Rabi model: second level of a sector

A doublet (σz = ±1, σ₊ = σ₋† = |↑⟩⟨↓|) couples to an untruncated oscillator a. In units of a's quantum,
H = a†a + 0.25σz + (a + a†)(σ₊ + σ₋).
Enclose the second-lowest eigenvalue E among the states that H connects to |0,↑⟩ (no quanta).

Bounds are rounded outwards (lower ones down, upper ones up). Gaps come from the printed numbers.

aσ₋ annihilates |0,↑⟩, and a†σ₋ and a†σ₊ alternately generate |0,↑⟩, |1,↓⟩, |2,↑⟩, |3,↓⟩, |4,↑⟩, …. In this chain d(n) = ⟨n|H|n⟩ and β(n) = ⟨n−1|H|n⟩², counting sites from 0.
|2j,↑⟩: d(2j) = 2j + 0.25, β(2j) = 2j.
|2j+1,↓⟩: d(2j+1) = (2j+1) − 0.25 = 2j + 0.75, β(2j+1) = 2j+1.
Thus d = 0.25, 0.75, 2.25, 2.75, 4.25, 4.75, 6.25, 6.75, … and β = 0, 1, 2, 3, 4, 5, 6, 7, ….

For any weight q > 0, a link can lower the energy by at most qψ(n)² + (β/q)ψ(n−1)², by a completed square. So H ≥ diag R, with R(n) = d(n) − q(n) − β(n+1)/q(n+1) and q(0) = 0. For the tail, q(2j) = 0.5(2j) and q(2j+1) = 0.5(2j+1) give
R(2j) = 2j + 0.25 − 0.5(2j) − 2 = j − 1.75,
R(2j+1) = 2j + 0.75 − 0.5(2j+1) − 2 = j − 1.75.
Beyond site 9, R(n) ≥ R(10) = 3.25 ≥ x = 0.085, so there the pivots of H − x, eliminated inwards by p(n) = d(n) − x − β(n+1)/p(n+1), are at least q(n). From q(10) = 5, rounding down:
p(9): 8.665 − 10/5 → 6.665
p(8): 8.165 − 9/6.665 → 6.814
p(7): 6.665 − 8/6.814 → 5.49
p(6): 6.165 − 7/5.49 → 4.889
p(5): 4.665 − 6/4.889 → 3.437
p(4): 4.165 − 5/3.437 → 2.71
p(3): 2.665 − 4/2.71 → 1.188
p(2): 2.165 − 3/1.188 → −0.361
p(1): 0.665 + 2/0.361 → 6.205
p(0): 0.165 − 1/6.205 → 0.003
With one negative pivot, Sylvester's law of inertia allows at most one level below x, so E ≥ 0.085.

Cutting the chain after site 9 can only raise each level (Ritz). At x = 0.088, rounding up:
p(9): 8.662 → 8.662
p(8): 8.162 − 9/8.662 → 7.123
p(7): 6.662 − 8/7.123 → 5.539
p(6): 6.162 − 7/5.539 → 4.899
p(5): 4.662 − 6/4.899 → 3.438
p(4): 4.162 − 5/3.438 → 2.708
p(3): 2.662 − 4/2.708 → 1.185
p(2): 2.162 − 3/1.185 → −0.369
p(1): 0.662 + 2/0.369 → 6.083
p(0): 0.162 − 1/6.083 → −0.002
Two are negative, so E < 0.088.

Likewise, with more digits and enough sites to converge, for levels 1 to 3:
level | uncoupled | lower | upper
1 | 0.25 | −0.9861 | −0.9860
2 | 0.75 | 0.0868 | 0.0869
3 | 2.25 | 1.0404 | 1.0405
Levels 2 and 3 stay at least 0.953 apart.

Levels 1 to 3 have the mean spacing D ≈ 1.01. Each row is a separate certificate, whose pivots keep more digits than the worked ones.
last site kept | lower (pivots) | upper (chain cut there) | gap/D | time
1 | −0.75 (tail) | 1.54 | 2.3 | 4 ms
3 | −0.12 | 0.49 | 0.60 | 4 ms
5 | 0.01 | 0.15 | 0.14 | 4 ms
7 | 0.0828 | 0.0903 | 0.0074 | 4 ms
10 | 0.086859 | 0.086884 | 2.5e-5 | 4 ms
13 | 0.086871388 | 0.086871417 | 2.9e-8 | 4 ms
(tail): set by the least R further out.

The uncertified eigenvector's largest weights are 33% on |0,↑⟩, 28% on |3,↓⟩ and 15% on |4,↑⟩, with ⟨a†a⟩ ≈ 2.20 and ⟨σz⟩ ≈ 0.277.